Critical couplings of the tail 1/r⁵ with interior 7/2 − 5r²/2 in two dimensions, from Birman–Schwinger traces

In the continuum in two dimensions, H = −∇² − g v(r) (ħ = 1, mass ½), with v(r) = 7/2 − 5r²/2 for r < 1 and v(r) = 1/r⁵ beyond. Bound states with |m| = 1 appear at couplings g₁ < g₂ < …. Bound the first two from the sums Tₙ = Σⱼ gⱼ⁻ⁿ, then repeat for |m| = 2 and for |m| = 3.

Bounds are rounded outwards (lower ones down, upper ones up). Percentages come from the printed numbers.

At zero energy and r < 1 the radial function is r f, with f″ + 3f′/r = −g v f and f(0) = 1, and for r > 1 the decaying radial function is h/r, with h″ − h′/r = −g v h and h(∞) = 1. They match when the Jost function D(g) = f h + (f′h − f h′)/2, at r = 1, vanishes. In f = Σ(−g)ⁿfₙ and h = Σ(−g)ⁿhₙ, each order multiplies by v and then turns r^p into r^(p+2)/((p + 2)(p + 4)) inside, and r^(−p) into r^(2−p)/((p − 2)p) outside. With D = Σ(−g)ⁿdₙ:

f₁ = 7r²/16 − 5r⁴/48 and h₁ = 1/(15r³), so at r = 1, f₁ = 1/3, f₁′ = 11/24, h₁′ = −1/5
d₁ = 9/16 + 1/6 = 35/48 ≈ 0.7291667
f₂ = 49r⁴/768 − 35r⁶/1152 + 5r⁸/1536 and h₂ = 1/(720r⁶), so at r = 1, f₂ = 169/4608, f₂′ = 19/192, h₂′ = −1/120
d₂ = 397/4608 + 17/240 + 1/180 = 749/4608 ≈ 0.1625434
f₃ = 343r⁶/73728 − 245r⁸/73728 + 161r¹⁰/221184 − 25r¹²/516096 and h₃ = 1/(71280r⁹), so at r = 1, f₃ = 1555/774144, f₃′ = 3107/387072, h₃′ = −1/7920
d₃ = 37/6144 + 1301/138240 + 5/2304 + 1/12960 = 2933/165888 ≈ 0.01768060
d₄ ≈ 0.001143992, d₅ ≈ 0.00004918057, d₆ ≈ 1.508257×10⁻⁶

Decimals are shown rounded, and later steps use unrounded values. D is the determinant Π(1 − g/gⱼ) of a positive kernel, so T₁ = d₁, T₂ = d₁T₁ − 2d₂, and so on by Newton's identities:

T₂ = 1225/2304 − 749/2304 = 119/576 ≈ 0.2065972
T₃ = 4165/27648 − 26215/221184 + 2933/55296 = 2093/24576 ≈ 0.08516439
T₄ = 73255/1179648 − 89131/2654208 + 102655/7962624 − 11222507/2452488192 ≈ 0.03683416
T₅ ≈ 0.01607984, T₆ ≈ 0.007033954

Positivity means Tₙ^(−1/n) < g₁ < Tₙ₋₁/Tₙ. By Bonferroni's inequalities, the first zero of D cut off at order n is a lower bound for odd n and an upper one for even n. A validated node count gives 2.2846198 < g₁ < 2.2846199, and brackets give each printed bound's relative error, from the middle of that interval.

n | Tₙ^(−1/n) | Tₙ₋₁/Tₙ | zero at order n
1 | 1.37 (40%) | none | 1.37 (40%)
2 | 2.200 (3.7%) | 3.53 (55%) | none
3 | 2.272 (0.55%) | 2.43 (6.4%) | 2.17 (5.0%)
4 | 2.2826 (0.088%) | 2.313 (1.2%) | 2.299 (0.63%)
5 | 2.28425 (0.016%) | 2.2908 (0.27%) | 2.28367 (0.042%)
6 | 2.284546 (0.0032%) | 2.2861 (0.065%) | 2.284671 (0.0022%)

Four traces also define a 2×2 Ritz problem, (T₁ − gT₂)(T₃ − gT₄) = (T₂ − gT₃)², or g² − 25.95829g + 54.40941 = 0. Its roots G₁ ≈ 2.2998 and G₂ ≈ 23.659 give g₁ ≤ 2.300, 1.8 times closer than T₃/T₄, and g₂ ≤ 23.7. Taking G₂⁻⁴ ≈ 3.19×10⁻⁶ out of T₄ raises that trace's bound from 2.282639 to g₁ ≥ 2.282688, which removes 2.5% of its error. Taking G₁⁻² ≈ 0.18907 out of T₂ gives g₂ ≥ 7.55, which is 21% below the node count's g₂ ≈ 9.5318.

For |m| = 2, the divisors are (p + 2)(p + 6) and (p − 2)(p + 2), and D = f h + (f′h − f h′)/4:
f₁ = 7r²/24 − 5r⁴/64 and h₁ = 1/(21r³), so at r = 1, f₁ = 41/192, f₁′ = 13/48, h₁′ = −1/7
d₁ = 9/32 + 1/12 = 35/96 ≈ 0.3645833
f₂ = 49r⁴/1536 − 77r⁶/4608 + 25r⁸/12288 and h₂ = 1/(1260r⁶), so at r = 1, f₂ = 635/36864, f₂′ = 67/1536, h₂′ = −1/210
d₂ = 1037/36864 + 113/5376 + 1/504 = 1885/36864 ≈ 0.05113390
f₃ = 343r⁶/184320 − 637r⁸/442368 + 103r¹⁰/294912 − 125r¹²/4718592 and h₃ = 1/(147420r⁹), so at r = 1, f₃ = 52637/70778880, f₃′ = 49903/17694720, h₃′ = −1/16380
d₃ = 1709/1179648 + 6053/3096576 + 11/23040 + 1/45360 = 41437/10616832 ≈ 0.003902953
d₄ ≈ 0.0001891723
T₂ = 1225/9216 − 1885/18432 = 565/18432 ≈ 0.03065321
T₃ = 19775/1769472 − 65975/3538944 + 41437/3538944 = 139/32768 ≈ 0.004241943
T₄ ≈ 0.00154654185 − 0.00156741819 + 0.00142295174 − 0.00075668913 ≈ 0.0006453863
Then g² − 58.83917g + 339.2375 = 0, so 6.274 ≤ g₁ ≤ 6.48 and, from T₂, 12.0 ≤ g₂ ≤ 52.4.

For |m| = 3, the divisors are (p + 2)(p + 8) and (p − 2)(p + 4), and D = f h + (f′h − f h′)/6:
f₁ = 7r²/32 − r⁴/16 and h₁ = 1/(27r³), so at r = 1, f₁ = 5/32, f₁′ = 3/16, h₁′ = −1/9
d₁ = 3/16 + 1/18 = 35/144 ≈ 0.2430556
f₂ = 49r⁴/2560 − 49r⁶/4608 + 5r⁸/3584 and h₂ = 1/(1944r⁶), so at r = 1, f₂ = 1597/161280, f₂′ = 643/26880, h₂′ = −1/324
d₂ = 1/72 + 17/1728 + 1/972 = 385/15552 ≈ 0.02475566
f₃ = 343r⁶/368640 − 7r⁸/9216 + 29r¹⁰/147456 − 25r¹²/1548288 and h₃ = 1/(262440r⁹), so at r = 1, f₃ = 5441/15482880, f₃′ = 3301/2580480, h₃′ = −1/29160
d₃ = 1457/2580480 + 6077/8709120 + 11/62208 + 1/104976 = 77867/53747712 ≈ 0.001448750
d₄ ≈ 0.00005591577
T₂ = 1225/20736 − 385/7776 = 595/62208 ≈ 0.009564686
T₃ = 20825/8957952 − 13475/2239488 + 77867/17915904 = 11717/17915904 ≈ 0.0006539999
T₄ ≈ 0.000158958317 − 0.000236780105 + 0.000352126746 − 0.000223663094 ≈ 0.00005064186
Then g² − 106.8432g + 1190.927 = 0, so 11.85 ≤ g₁ ≤ 12.65 and, from T₃, 18.4 ≤ g₂ ≤ 94.3.

In these two cases node counts give g₁ ≈ 6.3082 and 12.014, and g₂ ≈ 16.788 and 25.752, so g₂/g₁ goes from 4.17 to 2.66 and 2.14. Bargmann's 1/T₁ now falls short of g₁ by 57% and 66%, and T₂^(−1/2) by 9.5% and 15%. These intervals don't order the second |m| = 1 level and the first |m| = 3 level, which the node count puts at g ≈ 9.5318 and 12.014.